The two lowest ³P° levels of Be²⁺, with all forces screened at κ = 0.3

Two electrons move in continuous space around a fixed nucleus of charge 4. In atomic units,
H = p₁²/2 + p₂²/2 − 4exp(−0.3r₁)/r₁ − 4exp(−0.3r₂)/r₂ + exp(−0.3r₁₂)/r₁₂.
The ³P° sector has L = 1, odd parity and antisymmetry in the positions of 1 and 2. Its continuum starts at E∞, the screened 1s energy of Be³⁺. Enclose its lowest levels E₁ ≤ E₂, relative to the binding energies Bₖ = E∞ − Eₖ, taking the bound on E₃ from a homotopy.

Bounds and the final ranges are rounded outwards (lower ends down, upper ends up). Gaps and shortfalls come from the printed numbers, unless stated otherwise.

The start. Dropping exp(−0.3r₁₂)/r₁₂ leaves H(0), two electrons in −4exp(−0.3r)/r. Counting nodes in interval arithmetic gives −6.86443043 ≤ E∞ ≤ −6.86443042. Every other orbital lies above −1.1, and twice that exceeds E∞, so below E∞ one electron stays in 1s. Screening raises a level by between 0 and 1.2:
orbital | Coulomb | screened ≥ | Coulomb + 1.2
2p | −2.00000 | −0.99972 | −0.80000
3p | −0.88889 | −0.12687 | 0.31111
There is no 4p level below −0.0006.
Adding E∞, the lowest ³P° levels of H(0) are at least −7.86416 (1s2p), −6.99131 (1s3p) and −6.86504 (all the rest).

The homotopy. H(t) = H(0) + t exp(−0.3r₁₂)/r₁₂ increases with t, so E₃ ≥ −6.86504, which is H(0)'s bound, holds at t = 1 too, with no intermediate step.

Temple and Lehmann. Take the bound on E₃ as ρ = −6.86504. No level lies between E₂ and ρ, so (H − E₂)(H + 6.86504) ≥ 0. Any ψ with ⟨H⟩ < −6.86504 and variance σ² then gives E₂ ≥ ⟨H⟩ − σ²/(−6.86504 − ⟨H⟩). Temple's bound uses the second Rayleigh–Ritz function, and Lehmann's the function that maximizes the right-hand side, among
ψ = [w₂P(Ω) + w₁P(Ω − 2)] exp(−4r₁ − r₂) + w₂P(Ω − 2) exp(−6r₁ − 6r₂) − (1 ↔ 2),
where wⱼ = xⱼ + iyⱼ, and each P(n) is any polynomial of degree n in r₁, r₂, r₁₂ (absent for n < 0). The table gives the Ritz upper bound, that function's variance, the two lower bounds, and the gap from Lehmann to Ritz.
Ω | terms | Ritz | σ² | Temple | Lehmann | gap/B₂ | seconds
1 | 4 | −6.846 | 0.0304 | – | – | – | 0.05
2 | 12 | −6.864 | 0.0392 | – | – | – | 0.2
3 | 28 | −6.8784 | 0.00812 | −7.49 | −7.04 | 8.7 | 0.4
4 | 55 | −6.8813 | 0.00634 | −7.28 | −6.918 | 2.0 | 0.7
5 | 96 | −6.8825 | 0.00251 | −7.03 | −6.8884 | 0.32 | 2
6 | 154 | −6.8829 | 0.00117 | −6.949 | −6.8844 | 0.081 | 4
Up to Ω = 2 the Ritz value exceeds −6.86504, so no lower bound is given. At Ω = 3, by the unrounded values, Lehmann gives up about 4.6e-4 in ⟨H⟩ to cut σ² from 0.00812 to 0.00199. Interval arithmetic certifies −6.8844 ≤ E₂ ≤ −6.8829, and the upper bound gives the scale B₂ ≈ 0.0185.

What mattered for E₂. With the space at Ω = 5 restricted in one way at a time, the unrounded bounds lie this far from the unrounded Ritz value at Ω = 6, in units of B₂:
restriction | terms | Ritz above | Lehmann below
full space | 96 | 0.022 | 0.30
without exp(−6r₁ − 6r₂) | 76 | 0.030 | 1.0
no r₁₂ in P | 41 | 0.030 | 7.0
even powers of r₁₂ in P | 60 | 0.024 | 4.1
P linear in r₁₂ | 68 | 0.022 | 0.63
P quadratic in r₁₂ | 84 | 0.022 | 0.31
only the factor w₂ | 76 | 0.022 | 0.34

Level 1. The lower bound on E₂, rounded down, now serves as ρ = −6.885, with
ψ = [w₂P(Ω) + w₁P(Ω − 2)] exp(−4r₁ − 2r₂) + w₂P(Ω − 2) exp(−6r₁ − 6r₂) − (1 ↔ 2).
Ω | terms | Ritz | σ² | Temple | Lehmann | gap/B₁ | seconds
0 | 1 | −7.20 | 0.2706 | −8.06 | −8.06 | 1.9 | 0.03
1 | 4 | −7.30 | 0.0808 | −7.50 | −7.42 | 0.26 | 0.05
2 | 12 | −7.3204 | 0.0151 | −7.356 | −7.3270 | 0.014 | 0.2
3 | 28 | −7.3219 | 0.00284 | −7.3285 | −7.3231 | 0.0026 | 0.4
4 | 55 | −7.32211 | 3.02e-4 | −7.32281 | −7.32228 | 3.7e-4 | 0.8
5 | 96 | −7.3221277 | 3.74e-5 | −7.322214 | −7.322151 | 5.1e-5 | 2
6 | 154 | −7.3221287 | 3.52e-6 | −7.3221368 | −7.3221314 | 5.9e-6 | 4
At Ω = 2, by the unrounded values, Lehmann gives up about 0.0019 in ⟨H⟩ to cut σ² from 0.0151 to 0.00362. So −7.3221314 ≤ E₁ ≤ −7.3221287, and the upper bound gives the scale B₁ ≈ 0.4577.

A certificate of 8 terms:
ψ = (1 + 0.21r₁₂ + 0.28r₂² − 0.11r₁r₂ + 0.11r₁r₁₂ − 0.08r₁₂² + 0.021r₁²r₂ + 0.011r₁₂³) w₂ exp(−4r₁ − 2r₂) − (1 ↔ 2)
has ⟨H⟩ ≈ −7.31895 and σ² ≈ 0.00317. Subtracting 0.00317/0.43395 gives E₁ ≥ −7.3263, which is 0.0091 B₁ short of the upper bound. Refitting without each term in turn, with unrounded coefficients, multiplies the shortfall by 180, 8.0, 58, 3.8, 3.8, 2.8, 1.3, 1.6.

Uncertified moments of three trial functions for E₁, where a cusp is the mean logarithmic slope of ψ at contact:
function | Ritz, Ω = 2 | Lehmann, Ω = 2 | Ritz, Ω = 6
⟨r₁⟩ = ⟨r₂⟩ | 1.036 | 1.003 | 1.057
⟨r₁₂⟩ | 1.766 | 1.703 | 1.807
⟨1/r₁₂⟩ | 0.6985 | 0.7191 | 0.6907
cusp in r₁ (Kato's value: −4) | −4.001 | −3.999 | −4.000

What follows. One unit of energy is about 27.211 eV, and the approximate values come from the lower ends. The last 2 columns show how far each lower bound falls short of the best upper one, divided by that level's scale.
k | Bₖ | ≈ Bₖ in eV | H(0) | Lehmann
1 | 0.4576982 to 0.4577010 | 12.5 | 1.2 | 5.9e-6
2 | 0.0184 to 0.0200 | 0.501 | 5.9 | 0.081
Any third ³P° level is bound by at most 0.00061.